Cluster expansion of a lattice gas on the stretched triangular lattice: how to share the energy among clusters

The infinite stretched triangular lattice consists of the integer points (x, y) with x + y even, with metric R² = x² + 5y². Each site has an occupation n = 0 or 1, and H = Σ V nᵢnⱼ + Σ W nᵢnⱼnₖ − Σ μ nᵢ, counting each pair once, with couplings labelled by symmetry class. W acts on every image of the triangle (0,0), (2,0), (1,1) (2 per site).

class | R² | example | pairs per site
1 | 4 | (0,0) to (2,0) | 1
2 | 6 | (0,0) to (1,1) | 2
3 | 14 | (0,0) to (3,1) | 2

Bound the ground-state energy per site, E₀, for (V₁, V₂, V₃, W, μ) = (3, 2, 1, 1, 16), (4, −1, 1, 1, 12) and (4, 2, 1, 1, 10).

With spatial averages θ = ⟨n⟩, P = ⟨nᵢnⱼ⟩ and T = ⟨nᵢnⱼnₖ⟩, the energy per site is E = V₁P₁ + 2V₂P₂ + 2V₃P₃ + 2WT − μθ. If a cluster's energy ε averages to E over its symmetry images, then E₀ ≥ min ε. Equal shares divide each coefficient by the number of such terms in the cluster. Optimized shares, from a linear program, move weight between terms that are congruent under the lattice's symmetries. Consistent marginals also allow differences of congruent products that are not in H, which average to zero too. Every bound is checked exactly on all states. The clusters need not be nested, and a site's letter also stands for its value.

sites | cluster | terms in θ, P₁, P₂, P₃, T | states up to symmetry
4 | a (0,0), b (2,0), c (−1,1), d (1,1) | 4, 2, 3, 1, 2 | 10
6 | a (1,−1), b (−2,0), c (0,0), d (2,0), e (4,0), f (1,1) | 6, 3, 4, 4, 2 | 30
7 | a (0,0), b (2,0), c (−1,1), d (1,1), e (3,1), f (0,2), g (2,2) | 7, 4, 8, 4, 6 | 48
10 | a (−2,0), b (0,0), c (2,0), d (−3,1), e (−1,1), f (1,1), g (3,1), k (−2,2), l (0,2), m (2,2) | 10, 7, 12, 8, 10 | 312
12 | a (0,−2), b (2,−2), c (−1,−1), d (1,−1), e (3,−1), f (0,0), g (2,0), k (−1,1), l (1,1), m (3,1), o (0,2), p (2,2) | 12, 7, 16, 8, 12 | 1104

The 4-site cluster can be checked by hand. The table below lists its states up to symmetry, with their sums of the terms in θ, P₁, P₂, P₃, T, and their energies.
For (3, 2, 1, 1, 16), equal shares for (θ, P₁, P₂, P₃, T) are (−4, 3/2, 4/3, 2, 1), which gives ε₁ ≥ −43/6. Adding −(1/6)(a + d) + (1/6)(b + c), which averages to 0, gives ε₁′ ≥ −7.
For (4, −1, 1, 1, 12), equal shares are (−3, 2, −2/3, 2, 1), which gives ε₂ ≥ −22/3. Adding (a + d) − (b + c) + (1/6)(ac + bd) − (1/3)ad, which averages to 0, gives ε₂′ ≥ −13/2.
For (4, 2, 1, 1, 10), equal shares are (−5/2, 2, 4/3, 2, 1), which gives ε₃ ≥ −11/3. Adding (1/4)(a + d) − (1/4)(b + c) + (1/6)(ac + bd) − (1/3)ad, which averages to 0, gives ε₃′ ≥ −7/2.

abcd | sums of its terms | 6ε₁ | 6ε₁′ | 3ε₂ | 2ε₂′ | 6ε₃ | 4ε₃′
0000 | 0, 0, 0, 0, 0 | 0 | 0 | 0 | 0 | 0 | 0
0001 | 1, 0, 0, 0, 0 | −24 | −25 | −9 | −4 | −15 | −9
0010 | 1, 0, 0, 0, 0 | −24 | −23 | −9 | −8 | −15 | −11
0011 | 2, 1, 0, 0, 0 | −39 | −39 | −12 | −8 | −18 | −12
0101 | 2, 0, 1, 0, 0 | −40 | −40 | −20 | −13 | −22 | −14
0110 | 2, 0, 0, 1, 0 | −36 | −34 | −12 | −12 | −18 | −14
0111 | 3, 1, 1, 1, 0 | −43 | −42 | −17 | −13 | −13 | −9
1001 | 2, 0, 1, 0, 0 | −40 | −42 | −20 | −10 | −22 | −14
1011 | 3, 1, 2, 0, 1 | −41 | −42 | −22 | −13 | −11 | −7
1111 | 4, 2, 3, 1, 2 | −30 | −30 | −18 | −12 | 12 | 8

For (3, 2, 1, 1, 16), take vacancies only where x ≡ 0 mod 3 (3-site cell). Its moments (θ, P₁, P₂, P₃, T) are (2/3, 1/3, 1/3, 2/3, 0), so E₀ ≤ −7. The table gives a lowest state of each cluster under equal shares, and its lower bounds. Gaps, in brackets, are relative to the ordering energy (a uniformly random configuration’s energy minus this one’s), −11/2 + 7 = 3/2. Consistent marginals gain nothing over optimized shares on these clusters.

sites | lowest state | equal | optimized
4 | 0111 | −43/6 (11%) | −7
6 | 110011 | −26/3 (111%) | −23/3 (44%)
7 | 1110111 | −115/14 (81%) | −7
10 | 1111001111 | −919/105 (117%) | −7
12 | 111010110111 | −57/7 (76%) | −7

So E₀ = −7. On 4 sites equal shares pick 0111, which, averaged over the cluster's symmetries, gives ⟨b⟩ = 1 but ⟨a⟩ = 1/2, although these are congruent.

For (4, −1, 1, 1, 12), take vacancies only at (0,0), with periods (4,0), (2,2) (4-site cell). Its moments are (3/4, 1/2, 1/2, 1/2, 1/4), so E₀ ≤ −13/2. Gaps, in brackets, are relative to the ordering energy, −19/4 + 13/2 = 7/4. Consistent marginals gain nothing over optimized shares on these clusters.

sites | lowest state | equal | optimized
4 | 1011 | −22/3 (48%) | −13/2
6 | 101011 | −8 (86%) | −20/3 (9.5%)
7 | 1110111 | −51/7 (45%) | −13/2
10 | 1011011101 | −111/14 (82%) | −13/2
12 | 111011110111 | −51/7 (45%) | −13/2

So E₀ = −13/2.

For (4, 2, 1, 1, 10), take particles only where x − y ≡ 0 mod 4 (2-site cell). Its moments are (1/2, 0, 1/4, 1/4, 0), so E₀ ≤ −7/2. Gaps, in brackets, are relative to the ordering energy, −9/4 + 7/2 = 5/4. Consistent marginals gain nothing over optimized shares on these clusters.

sites | lowest state | equal | optimized
4 | 0101 | −11/3 (13%) | −7/2
6 | 110011 | −14/3 (93%) | −7/2
7 | 0110101 | −26/7 (17%) | −7/2
10 | 1011001101 | −14/3 (93%) | −7/2
12 | 011010010101 | −4 (40%) | −7/2

So E₀ = −7/2. On 4 sites equal shares pick 0101, which gives ⟨ad⟩ = 0 but ⟨ac⟩ = 1/2.

The linear programs for the two largest clusters took 0.2 s on 10 sites and 0.6 s on 12 sites.